Squares of differential operators for a position-dependent mass

(a) On the line, with p = −i d/dx, let H = 2px²p + p² + 2x⁴. Enclose E₀, the infimum of ⟨H⟩.
(b) As in (a), with H = 2px²p + p² + 3x⁴.
(c) As in (a), with H = 2px²p + p² + 6x⁴.

Bounds are rounded outwards (lower ones down, upper ones up). Gaps and percentages come from the rounded numbers as printed.

(a) H is real, so take ψ real. Products are reduced by parts: ∫fψψ′ = −½∫f′ψ².

The squares
  2‖x²ψ − (1/2)ψ‖² = ⟨2x⁴ − 2x² + 1/2⟩
  2‖xψ′‖² = ⟨2px²p⟩
  ‖ψ′ + (7/5)xψ‖² = ⟨p² + (49/25)x² − 7/5⟩
  (1/25)‖xψ‖² = ⟨(1/25)x²⟩
add up to ⟨H − 9/10⟩, so E₀ ≥ 9/10 = 0.9.

Mixing xψ′ into the squares does better:
  2‖x²ψ + xψ′ + (1/4)ψ‖² = ⟨2px²p + 2x⁴ − 5x² − 3/8⟩
  ‖ψ′ + (11/5)xψ‖² = ⟨p² + (121/25)x² − 11/5⟩
  (4/25)‖xψ‖² = ⟨(4/25)x²⟩
These add up to ⟨H − 103/40⟩, so E₀ ≥ 103/40 > 2.57.

The state e^(−x²) has ⟨px²p⟩ = 3/4, ⟨p²⟩ = 1 and ⟨x⁴⟩ = 3/16, so E₀ ≤ 3/2 + 1 + 3/8 = 23/8 < 2.88.

So 2.57 ≤ E₀ ≤ 2.88, a gap of 17% of the height above the least value of H's Weyl symbol (1.79). Numerically (uncertified) E₀ ≈ 2.786. On the same scale the lower bounds 0.90 and 2.57 miss it by 105% and 12%, and the upper by 5.3%.

(b) The squares
  3‖x²ψ − (1/3)ψ‖² = ⟨3x⁴ − 2x² + 1/3⟩
  2‖xψ′‖² = ⟨2px²p⟩
  ‖ψ′ + (7/5)xψ‖² = ⟨p² + (49/25)x² − 7/5⟩
  (1/25)‖xψ‖² = ⟨(1/25)x²⟩
add up to ⟨H − 16/15⟩, so E₀ ≥ 16/15 > 1.066.

Mixing xψ′ into the squares does better:
  3‖x²ψ + (4/5)xψ′ + (7/30)ψ‖² = ⟨(48/25)px²p + 3x⁴ − (29/5)x² − 119/300⟩
  (2/25)‖xψ′ + (1/2)ψ‖² = ⟨(2/25)px²p − 1/50⟩
  ‖ψ′ + (12/5)xψ‖² = ⟨p² + (144/25)x² − 12/5⟩
  (1/25)‖xψ‖² = ⟨(1/25)x²⟩
These add up to ⟨H − 169/60⟩, so E₀ ≥ 169/60 > 2.816.

The state e^(−x²) has ⟨px²p⟩ = 3/4, ⟨p²⟩ = 1 and ⟨x⁴⟩ = 3/16, so E₀ ≤ 3/2 + 1 + 9/16 = 49/16 < 3.063.

So 2.816 ≤ E₀ ≤ 3.063, a gap of 12% of the height above the least value of H's Weyl symbol (2.00). Numerically (uncertified) E₀ ≈ 2.9980. On the same scale the lower bounds 1.066 and 2.816 miss it by 97% and 9.1%, and the upper by 3.3%.

(c) The squares
  6‖x²ψ − (1/3)ψ‖² = ⟨6x⁴ − 4x² + 2/3⟩
  2‖xψ′‖² = ⟨2px²p⟩
  ‖ψ′ + 2xψ‖² = ⟨p² + 4x² − 2⟩
add up to ⟨H − 4/3⟩, so E₀ ≥ 4/3 > 1.333.

Mixing xψ′ into the squares does better:
  6‖x²ψ + (17/30)xψ′ + (1/10)ψ‖² = ⟨(289/150)px²p + 6x⁴ − 9x² − 7/25⟩
  (11/150)‖xψ′ + (9/11)ψ‖² = ⟨(11/150)px²p − 3/275⟩
  ‖ψ′ + 3xψ‖² = ⟨p² + 9x² − 3⟩
These add up to ⟨H − 181/55⟩, so E₀ ≥ 181/55 > 3.290.

The state e^(−3x²/2) has ⟨px²p⟩ = 3/4, ⟨p²⟩ = 3/2 and ⟨x⁴⟩ = 1/12, so E₀ ≤ 3/2 + 3/2 + 1/2 = 7/2 = 3.5.

So 3.290 ≤ E₀ ≤ 3.500, a gap of 8.6% of the height above the least value of H's Weyl symbol (2.43). Numerically (uncertified) E₀ ≈ 3.4258. On the same scale the lower bounds 1.333 and 3.290 miss it by 86% and 5.6%, and the upper by 3.1%.